Density-matrix bounds for SiO⁻ as its bond stretches, (9e, 7o)

The bond length is set to r = 1.4, 1.59, 1.9, 2.3, 2.7, 3.2 and 4 Å. At each point H is the Coulomb Hamiltonian of 9 electrons in the 7 natural orbitals of a ²B₁ CASSCF/cc-pVTZ solution, with 7 inner orbitals (5 a₁, 1 b₁, 1 b₂) kept full. This finite model is defined by its integrals in double precision, and its lower bounds say nothing about the continuum.

Orbitals at 1.59 Å (C2v labels; main atomic weights):
1 (a₁): σ on Si; Si 3s 86%, Si 3p 10%
2 (b₁): π; O 2p 81%, Si 3p 18%
3 (a₁): σ; O 2p 73%, Si 3p 20%
4 (b₂): π; O 2p 78%, Si 3p 21%
5 (b₁): π*; Si 3p 77%, O 2p 16%
6 (b₂): π*; Si 3p 62%, O 2p 21%, non-valence 17%
7 (a₁): σ*; Si 3p 44%, O 2p 13%, non-valence 24%

E(r) is H's lowest doublet eigenvalue, in millihartree (mEh) from −363.801 hartree. The correlation energy will mean its depth below Φ, the high-spin determinant of these orbitals with most weight in that state. How do the lower bounds hold up along this path, and what do they prove about its shape?

Energy bounds are rounded outwards (lower ones down, upper ones up). The gaps and percentages that follow come from the printed numbers.

⟨H⟩ is linear in the one- and two-electron density matrices (the moments), so its minimum under conditions that every state obeys is a lower bound, here certified in interval arithmetic. The minimizing moments are called the optimum. With annihilators a, occupations n = a†a and their total N, ⟨B†B⟩ ≥ 0 for any linear combination B of monomials aa (D), a†a† (Q) or a†a (G). For aaa (T1) or a†aa (T2), the three-electron terms cancel in ⟨B†B + BB†⟩ ≥ 0. With S_z = S = 1/2, the sum rules are ⟨X(N↑ − 5)⟩ = ⟨X(N↓ − 4)⟩ = ⟨XS₊⟩ = 0 for X = 1 or a†a.

Full CI gives the trial state Ψ (²B₁), which is numerically exact, so the gaps below are the lower bounds' own slack.
r | natural occupations | weight of Φ | correlation energy | E ≤
1.4 Å | 2.00 1.99 1.98 1.96 1.01 0.04 0.02 | 0.97 | 63.4 | −42.760
1.59 Å | 2.00 1.99 1.97 1.94 1.01 0.06 0.03 | 0.95 | 79.9 | −79.564
1.9 Å | 1.99 1.97 1.95 1.89 1.03 0.12 0.06 | 0.90 | 113 | −37.856
2.3 Å | 1.99 1.96 1.90 1.70 1.04 0.30 0.11 | 0.78 | 160 | 34.67
2.7 Å | 2.00 1.99 1.84 1.35 1.01 0.65 0.17 | 0.54 | 210 | 77.91
3.2 Å | 2.00 2.00 1.60 1.15 1.00 0.85 0.41 | 0.34 | 286 | 102.89
4 Å | 2.00 2.00 1.23 1.04 1.00 0.96 0.77 | 0.19 | 406 | 113.97
At 2.7 Å, 3.2 Å and 4 Å, Φ is a poor reference. It may lie well above the Hartree–Fock determinant, which would make the relative gaps there look smaller.

Lower bounds, with each gap as a share of the correlation energy:
r | DQ | DQG | DQG+T1 | DQG+T1+T2
1.4 Å | −272 (362%) | −45.42 (4.2%) | −44.266 (2.4%) | −42.896 (0.21%)
1.59 Å | −394 (394%) | −83.56 (5.0%) | −82.06 (3.1%) | −79.866 (0.38%)
1.9 Å | −523 (429%) | −45.54 (6.8%) | −43.38 (4.9%) | −38.818 (0.85%)
2.3 Å | −665 (437%) | 20.44 (8.9%) | 22.90 (7.4%) | 31.90 (1.7%)
2.7 Å | −767 (402%) | 61.72 (7.7%) | 64.41 (6.4%) | 74.77 (1.5%)
3.2 Å | −901 (351%) | 85.39 (6.1%) | 88.58 (5.0%) | 95.68 (2.5%)
4 Å | −1012 (277%) | 97.04 (4.2%) | 99.12 (3.7%) | 101.77 (3.0%)
mean seconds | 0.3 | 0.5 | 1 | 5.4

Next is the DQG optimum, uncertified. An eigenvalue is the least value of a condition's mean square over B with coefficients of norm 1 (– if above −10⁻⁵). At 2.3 Å, 2.7 Å, 3.2 Å and 4 Å another doublet is so close that the optimum may resemble a mixture of states.
r | DQG gap | largest difference from Ψ's occupations | T1 eigenvalue | T2 eigenvalue | gap closed by T1
1.4 Å | 2.66 | 0.0037 | −0.0012 | −0.0022 | 43%
1.59 Å | 3.996 | 0.0070 | −0.0021 | −0.0037 | 38%
1.9 Å | 7.684 | 0.018 | −0.0052 | −0.0095 | 28%
2.3 Å | 14.23 | 0.032 | −0.011 | −0.023 | 17%
2.7 Å | 16.19 | 0.088 | −0.021 | −0.038 | 17%
3.2 Å | 17.50 | 0.10 | −0.038 | −0.065 | 18%
4 Å | 16.93 | 0.095 | −0.075 | −0.12 | 12%

At 1.59 Å, Ψ has the leading weights |2222100⟩ 0.951, |2220120⟩ 0.017, |2211111⟩ 0.012 (digits are occupations of that point's natural orbitals, in order). The DQG optimum violates T1, for example on orbitals 3 [σ], 4 [π] and 7 [σ*]. For B = a₇↓a₄↓a₃↓ (braces are anticommutators), {B†, B} = n₃↓n₄↓n₇↓ + (1−n₃↓)(1−n₄↓)(1−n₇↓) = 1 − n₃↓ − n₄↓ − n₇↓ + n₃↓n₄↓ + n₃↓n₇↓ + n₄↓n₇↓ has the mean 0.0005 in Ψ, but −0.0009 in that optimum. Alone, this inequality gives E ≥ −83.54, closing 0.5% of the gap.

That optimum also violates T2, for example on orbitals 3 [σ], 6 [π*] and 7 [σ*]. For B = a†₆↑a₇↓a₃↓, {B†, B} = n₃↓(1−n₆↑)n₇↓ + (1−n₃↓)n₆↑(1−n₇↓) = n₆↑ − n₃↓n₆↑ + n₃↓n₇↓ − n₆↑n₇↓ has the mean 0.0009 in Ψ, but −0.0010 in that optimum. Alone, this inequality gives E ≥ −83.54, closing 0.5% of the gap.

At 3.2 Å, where the DQG gap is largest in mEh, Ψ has the leading weights |2222100⟩ 0.343, |2220120⟩ 0.217, |2221110⟩ 0.164. The DQG optimum violates T2, for example on orbitals 3 [σ], 5 [Si 3pπ] and 7 [σ*]. Take B₁ = a†₅↑a₃↓a₃↑ and B₂ = a†₅↓a₇↓a₃↓.
rounded mean of | Ψ | DQG
{B₁†, B₁} = n₃↑n₃↓(1−n₅↑) + (1−n₃↑)(1−n₃↓)n₅↑ = n₅↑ + n₃↑n₃↓ − n₃↑n₅↑ − n₃↓n₅↑ | 0.220 | 0.213
{B₂†, B₂} = n₃↓(1−n₅↓)n₇↓ + (1−n₃↓)n₅↓(1−n₇↓) | 0.071 | 0.016
{B₁†, B₂} = −[n₃↓ + (1−n₃↓)]a†₃↑a†₅↓a₇↓a₅↑ = −a†₃↑a†₅↓a₇↓a₅↑ | −0.123 | −0.095
In the last column the cross term's size exceeds the Cauchy–Schwarz limit √(0.213×0.016) = 0.058. For B = B₁ + 2B₂, ⟨B†B + BB†⟩ = 0.213 + 4×0.016 − 4×0.095 = −0.103, against 0.012 in Ψ. Alone, this 2×2 block gives E ≥ 85.52, closing 0.7% of the gap.

That optimum also violates T1, for example on orbitals 3 [σ], 5 [Si 3pπ] and 7 [σ*]. Take B₁ = a₅↓a₃↓a₃↑ and B₂ = a₇↓a₅↑a₃↓.
rounded mean of | Ψ | DQG
{B₁†, B₁} = n₃↑n₃↓n₅↓ + (1−n₃↑)(1−n₃↓)(1−n₅↓) = 1 − n₃↑ − n₃↓ − n₅↓ + n₃↑n₃↓ + n₃↑n₅↓ + n₃↓n₅↓ | 0.220 | 0.250
{B₂†, B₂} = n₃↓n₅↑n₇↓ + (1−n₃↓)(1−n₅↑)(1−n₇↓) | 0.071 | 0.019
{B₁†, B₂} = −[n₃↓ + (1−n₃↓)]a†₃↑a†₅↓a₇↓a₅↑ = −a†₃↑a†₅↓a₇↓a₅↑ | −0.123 | −0.095
In the last column the cross term's size exceeds the Cauchy–Schwarz limit √(0.250×0.019) = 0.069. For B = B₁ + 2B₂, ⟨B†B + BB†⟩ = 0.250 + 4×0.019 − 4×0.095 = −0.054, against 0.012 in Ψ. Alone, this 2×2 block gives E ≥ 85.44, closing 0.3% of the gap.

At 4 Å, Ψ has the leading weights |2222100⟩ 0.188, |2220120⟩ 0.164, |2211111⟩ 0.152. The DQG optimum violates T1, for example on orbitals 4 [π], 5 [Si 3pπ] and 6 [π*]. Take B₁ = a₅↓a₅↑a₄↑ and B₂ = a₆↑a₅↓a₅↑.
rounded mean of | Ψ | DQG
{B₁†, B₁} = n₄↑n₅↑n₅↓ + (1−n₄↑)(1−n₅↑)(1−n₅↓) = 1 − n₄↑ − n₅↑ − n₅↓ + n₄↑n₅↑ + n₄↑n₅↓ + n₅↑n₅↓ | 0.000 | 0.004
{B₂†, B₂} = n₅↑n₅↓n₆↑ + (1−n₅↑)(1−n₅↓)(1−n₆↑) | 0.000 | −0.001
{B₁†, B₂} = [n₅↑n₅↓ − (1−n₅↑)(1−n₅↓)]a†₄↑a₆↑ = −(1 − n₅↑ − n₅↓)a†₄↑a₆↑ | 0.000 | −0.033
The last column's −0.001 for B₂ is already impossible, and the cross term makes it worse. For B = B₁ + B₂, ⟨B†B + BB†⟩ = 0.004 − 0.001 − 2×0.033 = −0.063, against 0.000 in Ψ. Alone, this 2×2 block gives E ≥ 97.08, closing 0.2% of the gap.

One point's lower bound and another's upper bound enclose E(4 Å) − E(1.59 Å), which the trial energies put at 193.534.
conditions | at least | at most | width over that
DQG | 97.04 − (−79.564) = 176.604 | 113.97 − (−83.56) = 197.53 | 11%
DQG+T1 | 99.12 − (−79.564) = 178.684 | 113.97 − (−82.06) = 196.03 | 9.0%
DQG+T1+T2 | 101.77 − (−79.564) = 181.334 | 113.97 − (−79.866) = 193.836 | 6.5%
DQG proves that 1.59 Å is the lowest of these points in this orbital space, whereas DQ cannot rule out 1.4 Å, 1.9 Å, 2.3 Å, 2.7 Å, 3.2 Å or 4 Å.